Order of two Bloch levels at Γ in a rhombohedral lattice with space group R3̄c

A particle in the infinite continuum has H = −∇² + V, with

V = −0.2 C₁ − 0.05 C₂
C₁ = cos(x − 2z) + cos(y + 2z) + cos(x − y + 2z)
C₂ = cos(3x − 2y − z) − cos(3x − y + z) − cos(2x − 3y − z) + cos(2x + y + z) + cos(x − 3y + z) − cos(x + 2y − z)

The coordinates are the phases bᵢ·r of the conventional cell's reciprocal basis, so ∇² = ∂x² + ∂x∂y + ∂y² + 0.1∂z², with energies in units of ħ²b₁²/2m. Reciprocal vectors G = (h, j, l) have integer entries with j + l − h divisible by 3, and |G|² = h² + hj + j² + 0.1l².

At Bloch vector k = (0, 0, 0), sector A is even under (x, y, z) → (−x, −x + y, −z + π), and odd under (−x + y, y, z + π). Sector B is odd under (−x + y, y, z + π) and (−x, −x + y, −z + π). Bound their lowest levels, E_A and E_B, and Δ = E_B − E_A.

Bounds are rounded outwards (lower ones down, upper ones up), and each term in a sum's upper bound is rounded up. Percentages, and bounds on Δ for this V, come from the printed numbers.

Term by term V ≥ −(0.2×3 + 0.05×6) = −0.9, and subdividing the cell proves V ≥ v = −0.601.

Sector A has symmetrized waves of kinetic energy 0.9, 1.1, 3, …, of which five are needed.

function | kinetic energy t | mean square
f₁ = sin 3z | 0.9 | 1/2
f₂ = sin(x + z) − sin(y − z) − sin(x − y − z) | 1.1 | 3/2
f₃ = sin(x − 5z) − sin(y + 5z) − sin(x − y + 5z) | 3.5 | 3/2
f₄ = sin(3x − 2y + 2z) + sin(3x − y − 2z) − sin(2x − 3y + 2z) − sin(2x + y − 2z) − sin(x − 3y − 2z) − sin(x + 2y + 2z) | 7.4 | 3
f₅ = sin(3x − 2y − 4z) + sin(3x − y + 4z) − sin(2x − 3y − 4z) − sin(2x + y + 4z) − sin(x − 3y + 4z) − sin(x + 2y − 4z) | 8.6 | 3

C₁f₁ = (1/2) f₂ − (1/2) f₃
C₂f₁ = (1/2) f₄ − (1/2) f₅
Vf₁ = −0.1 f₂ + 0.1 f₃ − 0.025 f₄ + 0.025 f₅

So f₁ has energy θ = 0.9, and squared couplings (after normalization) w₂ = 0.1²×3 = 0.03, w₃ = 0.1²×3 = 0.03, w₄ = 0.025²×6 = 0.00375 and w₅ = 0.025²×6 = 0.00375. W = V − v is nonnegative with mean 0.601 in f₁, so Cauchy–Schwarz gives W ≥ |Wf₁⟩⟨Wf₁|/⟨f₁, Wf₁⟩ (Aronszajn). This rank-one term lifts the lowest level of −∇² + v from 0.299 to at least E, for any E between that and the next level, 0.499, at which Σ w/(t + v − E) ≤ 0.601²/(E − 0.299) − 0.601. At E = 0.47 the left side is 0.03/0.029 + 0.03/2.429 + 0.00375/6.329 + 0.00375/7.529 ≤ 1.035 + 0.013 + 0.001 + 0.001 = 1.050 and the right is at least 1.511, so E_A ≥ 0.47. V averages 0.2 in f₂, so f₁ + u f₂ has energy (0.9 − 0.6 u + 3.9 u²)/(1 + 3 u²), and u = 0.22 gives E_A ≤ 0.84.

Sector B starts at t = 0.9, 1.1, 3.5, …, of which five are needed.

function | t | mean square
g₁ = cos 3z | 0.9 | 1/2
g₂ = cos(x + z) + cos(y − z) + cos(x − y − z) | 1.1 | 3/2
g₃ = cos(x − 5z) + cos(y + 5z) + cos(x − y + 5z) | 3.5 | 3/2
g₄ = cos(3x − 2y + 2z) − cos(3x − y − 2z) − cos(2x − 3y + 2z) + cos(2x + y − 2z) + cos(x − 3y − 2z) − cos(x + 2y + 2z) | 7.4 | 3
g₅ = cos(3x − 2y − 4z) − cos(3x − y + 4z) − cos(2x − 3y − 4z) + cos(2x + y + 4z) + cos(x − 3y + 4z) − cos(x + 2y − 4z) | 8.6 | 3

C₁g₁ = (1/2) g₂ + (1/2) g₃
C₂g₁ = (1/2) g₄ + (1/2) g₅
Vg₁ = −0.1 g₂ − 0.1 g₃ − 0.025 g₄ − 0.025 g₅

Here θ = 0.9, and w₂ = 0.1²×3 = 0.03, w₃ = 0.1²×3 = 0.03, w₄ = 0.025²×6 = 0.00375 and w₅ = 0.025²×6 = 0.00375. Now W has mean 0.601, and E = 0.47 lies between 0.299 and 0.499. The sum is 0.03/0.029 + 0.03/2.429 + 0.00375/6.329 + 0.00375/7.529 ≤ 1.035 + 0.013 + 0.001 + 0.001 = 1.050, against 0.601²/0.171 − 0.601 ≥ 1.511, so E_B ≥ 0.47. V averages −0.2 in g₂, so g₁ + u g₂ has energy (0.9 − 0.6 u + 2.7 u²)/(1 + 3 u²), and u = 0.58 gives E_B ≤ 0.73.

So far −0.37 ≤ Δ ≤ 0.26, which leaves the order open. Now let P project on a sector's n functions of least kinetic energy, listed above or not. Ritz's upper bound ignores the rest. Schur's lower bound keeps the couplings to them, but lowers V to −0.601 among them. Aronszajn's lowers W = V + 0.601 ≥ 0 to WP(PWP)⁻¹PW, and also bounds the second level, which Temple's inequality needs.

sector | n | Ritz (upper) | Schur | Aronszajn | Temple | (upper − best lower)/splitting | time
A | 1 | 0.90 | 0.43 | 0.47 | −0.36 | 400% | 5 ms
A | 3 | 0.836 | 0.820 | 0.820 | 0.765 | 15% | 4 ms
A | 7 | 0.82400 | 0.82317 | 0.82317 | 0.81338 | 0.77% | 4 ms
A | 17 | 0.823289 | 0.823241 | 0.823242 | 0.822308 | 0.044% | 6 ms
A | 39 | 0.82324485 | 0.82324473 | 0.82324473 | 0.82324074 | 0.00011% | 16 ms
B | 1 | 0.90 | 0.43 | 0.47 | −0.36 | 400% | 4 ms
B | 3 | 0.7214 | 0.7148 | 0.7151 | 0.6662 | 5.9% | 4 ms
B | 7 | 0.71615 | 0.71581 | 0.71581 | 0.70860 | 0.32% | 4 ms
B | 16 | 0.715881 | 0.715833 | 0.715833 | 0.714225 | 0.045% | 5 ms
B | 37 | 0.71583571 | 0.71583559 | 0.71583559 | 0.71582969 | 0.00011% | 7 ms

Hence −0.10740926 ≤ Δ ≤ −0.10740902, and B is lower. Among all the levels at this k (uncertified), E_A is band 3 and E_B is band 2.

First-order perturbation theory gives Δ = 0, missing the splitting. Second order gives 0.9 − 0.03/0.2 − 0.03/2.6 − 0.00375/6.5 − 0.00375/7.7 ≈ 0.737 for A, which is provably too low, by about 80% of |Δ|. For B it gives 0.9 − 0.03/0.2 − 0.03/2.6 − 0.00375/6.5 − 0.00375/7.7 ≈ 0.737, which is provably too high, by about 20% of |Δ|.

With λV in place of V, second order predicts Δ ≈ 0 at every λ.

λ | certified Δ
−1 | [0.108, 0.109]
0.25 | [−0.00431, −0.00430]
0.5 | [−0.0267, −0.0266]
1 | [−0.108, −0.107]
2 | [−0.296, −0.295]
4 | [−0.667, −0.666]